The transverse-field Ising model on a three-armed dendrimer, at Γ = 2

With Pauli matrices on 10 sites, H = C − Γ Σ Xᵢ and C = Σ J ZᵢZⱼ over 9 bonds:
J = 2 on 1–3
J = 1 on 2–5, 2–6, 3–8, 4–9, 4–10
J = −1 on 1–2, 1–4, 3–7
Bound the lowest energy E₀.

Bounds are rounded outwards (lower ones down, upper ones up), and the values g(b) are rounded down before they are summed. Errors come from the printed bounds.

C is least, −10, in 2 configurations, such as {1,2,4,8} down. So −10 − 10×2 = −30 ≤ E₀ ≤ −20, the energy with every X = 1. Give each site half of its bonds' energy, of size at most ½Σ|J|. Xᵢ anticommutes with that, so E₀ ≥ −6×√(2² + 0.5²) − 2×√(2² + 1.5²) − 2×√(2² + 2²) ≥ −23.027.

No off-diagonal element is positive, so E₀ ≥ min Hψ/ψ over configurations, for any ψ > 0 (Barta). Take ψ = r^(C/2) with r = 0.795. If flipping site i raises C by 2bᵢ, then Hψ/ψ = Σ g(bᵢ) with g(b) = −b/2 − 2×0.795ᵇ, which is at least −2.799 at b = 4, −2.505 at 3, −2.265 at 2, −2.09 at 1, −2 at 0, −2.016 at −1, −2.165 at −2, −2.481 at −3, −3.007 at −4. The worst configuration at each value of C:
C | configurations | down spins of the worst | Hψ/ψ
−10 | 2 | {1,2,4,8} | 2g(4) + 2g(3) + 6g(1) ≥ −23.148
−8 | 16 | {1,2,4,5,8} | 2g(4) + g(3) + 6g(1) + g(−1) ≥ −22.659
−6 | 58 | {3,5,6,7} | 2g(4) + g(3) + 4g(1) + 3g(−1) ≥ −22.511
−4 | 128 | {1,2,8} | g(4) + g(3) + g(2) + 4g(1) + 2g(−1) + g(−3) ≥ −22.442
−2 | 196 | {1,2,3,4,8} | 2g(3) + 4g(1) + g(0) + 2g(−1) + g(−4) ≥ −22.409
0 | 224 | {4,5,6,7} | g(3) + 5g(1) + 2g(−1) + g(−2) + g(−4) ≥ −22.159
2 | 196 | {2,4,7} | 6g(1) + 2g(−1) + 2g(−4) ≥ −22.586
4 | 128 | {2,4,5,7} | 4g(1) + 4g(−1) + 2g(−4) ≥ −22.438
6 | 58 | {2,4,5,6,7} | 3g(1) + 4g(−1) + g(−3) + 2g(−4) ≥ −22.829
8 | 16 | {1,3,5,8} | g(1) + 6g(−1) + g(−3) + 2g(−4) ≥ −22.681
10 | 2 | {1,3,8} | 6g(−1) + 2g(−3) + 2g(−4) ≥ −23.072
So Barta's bound is E₀ ≥ −23.148.

The eigenvector certifies −21.55041 ≤ E₀ ≤ −21.55040. It has mean X ≈ 0.92, and weight ≈ 0.028 on the 2 minima of C. Optimized Barta and Rayleigh bounds, with sizes counted after symmetry, and errors from that upper end relative to the 1.5504 that it gains below −20:
  log ψ ∝ C (1 parameter): −23.131 (102%) and −21.500 (3.3%)
  a weight per bond (5 parameters): −22.893 (87%) and −21.501 (3.2%)
  + ZᵢZⱼ at distance 2 (12 parameters): −21.899 (22%) and −21.5454 (0.32%)
  + all ZᵢZⱼ (19 parameters): −21.734 (12%) and −21.5493 (0.071%)
  + any function of each bᵢ (22 parameters): −21.629 (5.1%) and −21.54997 (0.028%)
Minimizing ⟨H⟩ subject only to ⟨O†O⟩ ≥ 0 needs no enumeration. It gives −21.655 (6.7%; 63 moments) with O spanned by 1 and single Paulis, −21.655 (6.7%; 95 moments) with bond ZZ too and −21.5534 (0.19%; 340 moments, 0.1 s) with all bond strings.

The two simple lower bounds at other fields, each retuned:
Γ | anticommutation ≥ | r | Barta ≥ | E₀ ≤
0.25 | −10.43 | 0.462 | −10.77 | −10.22
1 | −14.79 | 0.675 | −15.09 | −13.33
3 | −32.17 | 0.852 | −32.22 | −31.01
10 | −100.70 | 0.9514 | −100.70 | −100.30